Ranking 5 shapes of H₅⁴⁺

Shape I: Sites 1–5 are fixed at (0,1,0), (1,0,0), (1,2,0), (2,0,1) and (3,1,1), in units of 1.1/√2.
Shape II: Sites 1–5 are fixed at (0,0,0), (1,1,0), (2,0,0), (3,1,0) and (3,2,1), in units of 1.1/√2.
Shape III: Sites 1–5 are fixed at (0,0,1), (1,0,0), (1,0,1), (1,1,1) and (2,1,1), in units of 1.1.
Shape IV: Sites 1–5 are fixed at (0,0,0), (0,0,1), (1,0,1), (1,1,1) and (2,1,1), in units of 1.1.
Shape V: Sites 1–5 are fixed at (0,0,0), (0,0,2), (1,0,1), (1,2,1) and (2,1,1), in units of 1.1/√2.
Each site holds a proton. An electron in ℝ³ has H = −½Δ − Σ Zᵢ/rᵢ in atomic units, Zᵢ being the 5 charges and rᵢ its distances to them. How do I, II, III, IV and V rank by the ground energy E, and by E + U with the nuclear repulsion U?

Bounds are rounded outwards (lower ones down, upper ones up). Differences and the percentage come from the printed bounds.

First, each one's point group, its repulsion, and the upper bound from an atomic orbital exp(−Zᵢrᵢ) on the best site:
I (C₁): U = 4/1.1 + 1/√2.42 + 4/√3.63 + 1/√6.05 is in [6.785201, 6.785202]. Site 2 feels the potential 2/1.1 + 1/1.56 + 1/1.91 ≈ 2.98, and gives E ≤ −2.95.
II (C₁): U = 4/1.1 + 2/√2.42 + 2/√3.63 + 1/√6.05 + 1/√8.47 is in [6.721901, 6.721902]. Site 2 is as in I.
III (C₁): U = 4/1.1 + 4/√2.42 + 1/√3.63 + 1/√6.05 is in [7.139082, 7.139083]. Site 3 feels the potential 3/1.1 + 1/1.56 ≈ 3.37, and gives E ≤ −3.16.
IV (C₁): U = 4/1.1 + 3/√2.42 + 1/√3.63 + 1/√6.05 + 1/√7.26 is in [6.867393, 6.867394]. Site 3 feels the potential 2/1.1 + 2/1.56 ≈ 3.10, and gives E ≤ −3.03.
V (Cs): U = 4/1.1 + 2/√2.42 + 4/√3.63 is in [7.021467, 7.021468]. Site 3 is as in III.

By Lieb's monotonicity theorem, E can't fall if none of the 10 distances shrinks.
E(IV) ≤ E(II): sending IV's sites 1–5 to II's 5, 4, 3, 2, 1 stretches R₁₃ from 1.56 to 1.91 and R₁₅ from 2.69 to 2.91.

Write E = −k²/2. Relative to −½Δ + k²/2, each k/rᵢ has the eigenvalue 1/n on the nth shell of Sturmians (hydrogen orbitals with exponent k) about its site. Raising these to 1/(N+1) past shell N can only strengthen the attraction, and dropping them only weaken it, so finite matrices enclose E (Birman–Schwinger). The table has these enclosures, and how many of the 10 pairs they order.
N | I | II | III | IV | V | by E | by E+U | time
2 | [−3.82, −2.81] | [−3.84, −2.78] | [−3.98, −3.03] | [−3.88, −2.86] | [−3.92, −2.97] | 0 | 0 | 50 ms
4 | [−3.611, −3.527] | [−3.61, −3.50] | [−3.824, −3.762] | [−3.674, −3.583] | [−3.761, −3.703] | 7 | 5 | 0.1 s
6 | [−3.596, −3.574] | [−3.592, −3.568] | [−3.812, −3.794] | [−3.658, −3.637] | [−3.749, −3.731] | 9 | 9 | 0.3 s
9 | [−3.5905, −3.5838] | [−3.5864, −3.5792] | [−3.8075, −3.8015] | [−3.6534, −3.6466] | [−3.7447, −3.7387] | 9 | 10 | 4.4 s

N = 9 leaves open I/II in E. The ground state is invariant under its point group, and the same shells give a floor ρ under the second invariant level. So an invariant Gaussian trial function with variance σ² has Temple's E ≥ ⟨H⟩ − σ²/(ρ − ⟨H⟩).
I: 565 functions (9.1 s) give E ≤ ⟨H⟩ ≤ −3.587977 and σ² ≤ 9.16×10⁻⁵; with ρ = −2.72, E(I) ≥ −3.587977 − 9.16×10⁻⁵/0.867977 ≥ −3.58809.
II: 565 functions (9.1 s) give E ≤ ⟨H⟩ ≤ −3.5836878 and σ² ≤ 6.31×10⁻⁵; with ρ = −2.72, E(II) ≥ −3.5836878 − 6.31×10⁻⁵/0.8636878 ≥ −3.583761.

With the best bounds above, the differences in E are V − III in [0.056, 0.069], IV − V in [0.085, 0.099], I − IV in [0.0585, 0.0655] and II − I in [0.00421, 0.00441]. So III < V < IV < I < II. The widest enclosure is 3.1% of the least difference between III and II, 0.217739. The differences in E + U are I − II in [0.05889, 0.05909], IV − I in [0.0167, 0.0237], V − IV in [0.055, 0.069] and III − V in [0.048, 0.061]. So II < I < IV < V < III.